Is there a gap in a qutrit chain with the moves 01 ↔ 20, 10 ↔ 11 and 12 ↔ 21 ↔ 22?

Each site of an infinite chain has the states |0⟩, |1⟩, |2⟩, and H = Σhᵢ, where hᵢ acts on 2 consecutive sites as P₁ + P₂ + P₃, with orthogonal projectors on
P₁: 2|01⟩ − |20⟩
P₂: |10⟩ − |11⟩
P₃: 3|12⟩ − |21⟩ − |22⟩
Bound Δ, the infimum of the positive spectrum over all finite defects and domain walls between zero-energy states.

All bounds are rounded outwards (lower ones down, upper ones up).

Up to period 3, the repeating pattern on which no term acts is 0.

Upper bounds. H maps a finite defect in such patterns only to other shapes and positions of it, and any positive level among these is at least Δ (z is the Bloch phase per step, tried at ±1). A search of hundreds of defects for low levels gave this example:
- …000 20111 000… reaches more than 1000 shapes. Keeping 3, 10, 40, 200, 1000 of them, always adding the narrowest neighbour (widths up to 5, 5, 5, 6, 7), and minimizing ⟨H²⟩/⟨H⟩, which ignores zero modes, gives Δ ≤ 2.33, 0.0633, 0.0513, 0.0431, 0.0389, the last at z = 1.

On 3 sites, h₁+h₂ splits the strings on which it acts into connected classes:
001 020: [[4,−2], [−2,1]]/5, eigenvalues 0, 1
the 19 strings connected to 010: eigenvalues 0 (×4), 0.0536, 0.0771, 0.248, 0.505, …
012 021 022 202: [[89,−15,−15,−22], [−15,5,5,0], [−15,5,5,0], [−22,0,0,11]]/55, characteristic polynomial x²(55x² − 110x + 19), eigenvalues 0 (×2), (55 − 6√55)/55, (55 + 6√55)/55

Lower bounds. Let εₘ be the least nonzero level of m consecutive terms with open ends. Terms more than 1 apart commute, so their products are ≥ 0, and ‖h‖ ≤ 1. Squaring the block and adding its translates, as Knabe did, then gives Δ ≥ (mεₘ − 1)/(m − 1), which no length below makes positive. A semidefinite program also looks for a γ for which H² − γH splits into positive m-term pieces and positive distant products, so Δ ≥ γ.
m | largest matrix | εₘ ≥ | in the class of | unknowns in the program | γ | seconds
2 | 19 | 0.0535 | 010 | 3 | fails (≈ −0.86) | 0.02
3 | 73 | 0.000263 | 0010 | 124 | fails (≈ −0.21) | 0.08
4 | 235 | 0.0000001 | 00010 | 2350 | fails (≈ −0.043) | 4

So Δ ≤ 0.0389, and none of these lower bounds is positive.